Sturmian bounds for H₈⁷⁺ as a piece of the simple cubic lattice

Nuclei 1–8, each of charge 1, are fixed at (0,0,1), (1,0,0), (1,0,1), (1,1,1), (2,0,1), (2,1,0), (2,1,1) and (3,1,1). An electron in ℝ³, at distances r₁, …, r₈ from them, has H = −½Δ − 1/r₁ − … − 1/r₈ in atomic units. We enclose its ground energy E.

Bounds are rounded outwards (lower ones down, upper ones up), and the ratios Mv/v up for E's lower bound and down for its upper one. Gaps and percentages of −E come from the printed bounds.

The point group C₂ makes the sites within {1,8}, {2,6}, {3,7} and {4,5} equivalent. The table gives the distances Rᵢⱼ, the potential of the other charges Zⱼ, and ⟨H⟩ (rounded up) in each nucleus's own 1s orbital. Distances, overlaps and matrices are shown rounded, but used unrounded.
site | to 1 | to 2 | to 3 | to 4 | to 5 | to 6 | to 7 | to 8 | Σ Zⱼ/Rᵢⱼ | 1s energy
1 | 0 | 1.41 | 1 | 1.41 | 2 | 2.45 | 2.24 | 3.16 | 4.09 | −4.05
2 | 1.41 | 0 | 1 | 1.41 | 1.41 | 1.41 | 1.73 | 2.45 | 4.81 | −4.57
3 | 1 | 1 | 0 | 1 | 1 | 1.73 | 1.41 | 2.24 | 5.73 | −4.98
4 | 1.41 | 1.41 | 1 | 0 | 1.41 | 1.41 | 1 | 2 | 5.33 | −4.85
Site 3 gives E ≤ −4.98, and merging all 8 units of charge gives E ≥ −32.

In the inner product of −½Δ + k²/2, k/rᵢ = Σₙ Pᵢₙ/n, where Pᵢₙ projects on the n² Sturmians of shell n about site i (hydrogen orbitals, all with exponent k). So H ≥ −k²/2 exactly when K = Σ ZᵢPᵢₙ/n is at most k (Birman–Schwinger). Past shell N, replacing 1/n by 1/(N+1) raises K and gives a lower bound on E, while replacing it by 0 gives an upper bound. As Σₙ Pᵢₙ = 1, either leaves a finite matrix.

For N = 1, K ≤ 4 + ½Σ ZᵢPᵢ₁, and that sum's nonzero eigenvalues are those of Mᵢⱼ = S(Rᵢⱼ)Zⱼ, with the overlap S(R) = (1+kR)e^(−kR). For a positive v, the top one lies between the least and greatest (Mv)ᵢ/vᵢ (Collatz–Wielandt). At k = 4.6, S(1) = 0.056, S(1.41) = 0.011, S(1.73) = 0.0031, S(2) = 0.0010 and the rest are under 0.0005. Here are M, with its columns summed over equivalent sites, and a v:
M | 1,8 | 2,6 | 3,7 | 4,5 | v | Mv/v
1 | 1.000 | 0.011 | 0.057 | 0.012 | 1 | 1.150
2 | 0.011 | 1.011 | 0.059 | 0.022 | 1 | 1.187
3 | 0.057 | 0.059 | 1.011 | 0.113 | 2 | 1.182
4 | 0.012 | 0.022 | 0.113 | 1.011 | 2 | 1.142
So K ≤ 4 + 1.187/2 ≤ 4.6, and E ≥ −10.58.
For the upper bound, K ≥ Σ ZᵢPᵢ₁. At k = 2.25, S(1) = 0.343, S(1.41) = 0.174, S(1.73) = 0.099, S(2) = 0.061, S(2.24) = 0.039, S(2.45) = 0.026 and S(3.16) = 0.0066. Here are M, with its columns summed over equivalent sites, and a v:
M | 1,8 | 2,6 | 3,7 | 4,5 | v | Mv/v
1 | 1.007 | 0.200 | 0.382 | 0.235 | 3 | 2.300
2 | 0.200 | 1.174 | 0.442 | 0.347 | 4 | 2.309
3 | 0.382 | 0.442 | 1.174 | 0.685 | 5 | 2.441
4 | 0.235 | 0.347 | 0.685 | 1.174 | 5 | 2.277
So K reaches 2.277 ≥ 2.25, and E ≤ −2.53125.

More shells, with k tuned, give these bounds in interval arithmetic. Only functions invariant under C₂ are needed, as the ground state is positive.
N | functions | tail 8/(N+1) | lower | upper | gap/(−E) | time
1 | 4 | 4 | −10.6 | −2.6 | 126% | 20 ms
2 | 20 | 8/3 | −7.07 | −4.36 | 43% | 10 ms
3 | 56 | 2 | −6.52 | −5.57 | 15% | 20 ms
4 | 120 | 8/5 | −6.42 | −6.12 | 4.7% | 30 ms
6 | 364 | 8/7 | −6.380 | −6.342 | 0.60% | 70 ms
8 | 816 | 8/9 | −6.374 | −6.359 | 0.24% | 0.5 s
10 | 1540 | 8/11 | −6.3710 | −6.3639 | 0.11% | 2.3 s
From N = 6 to 10 the gap falls like N^−3.3. The upper bound passes site 3's −4.98 by N = 3. An uncertified Ritz calculation in 380 Gaussians gives −6.3684.

A cut only misprices the weight beyond it. Here, uncertified, are the N = 10 trial state's weights ⟨Pᵢₙ⟩ in percent, the Gaussians' ⟨1/rᵢ⟩ = −∂E/∂Zᵢ, and the same derivative of the N = 2 lower bound.
site | n=1 | 2 | 3 | 4 | 5 | 6 | n>6 | ⟨1/rᵢ⟩ | at N=2
1 | 2.3 | 11.3 | 27.8 | 31.8 | 17.7 | 5.7 | 3.4 | 0.656 | 1.02
2 | 9.1 | 27.6 | 38.2 | 19.7 | 3.3 | 0.9 | 1.2 | 0.906 | 1.17
3 | 24.2 | 38.3 | 26.9 | 8.1 | 1.4 | 0.5 | 0.6 | 1.20 | 1.53
4 | 19.6 | 39.9 | 32.1 | 7.0 | 0.5 | 0.3 | 0.6 | 1.14 | 1.40
So ⟨−½Δ⟩ ≈ −6.368 + 2×0.656 + 2×0.906 + 2×1.20 + 2×1.14 ≈ 1.4. Cutting only some sites from 8 shells to 2 drops the lower bound from −6.374 to −6.692 for {1,8} (5.0% of −E), −6.499 for {2,6} (2.0%), −6.429 for {3,7} (0.86%) and −6.417 for {4,5} (0.68%).

Multiplying every length by t, at N = 8, with the nuclear repulsion U ≥ 19.96/t:
t | E | gap/(−E) | E + U at least
0.25 | [−16.1293, −16.1226] | 0.042% | 63.7
0.5 | [−10.5614, −10.5525] | 0.084% | 29.3
0.75 | [−7.925, −7.913] | 0.15% | 18.6
1 | [−6.374, −6.359] | 0.24% | 13.5
1.25 | [−5.347, −5.330] | 0.32% | 10.6
1.5 | [−4.616, −4.595] | 0.46% | 8.69
2 | [−3.643, −3.611] | 0.89% | 6.33
E rises with t (Lieb–Simon), so each row's lower bound holds out to the next, starting from −32 at t = 0. That keeps E + U above hydrogen's −0.5 for all t ≤ 2.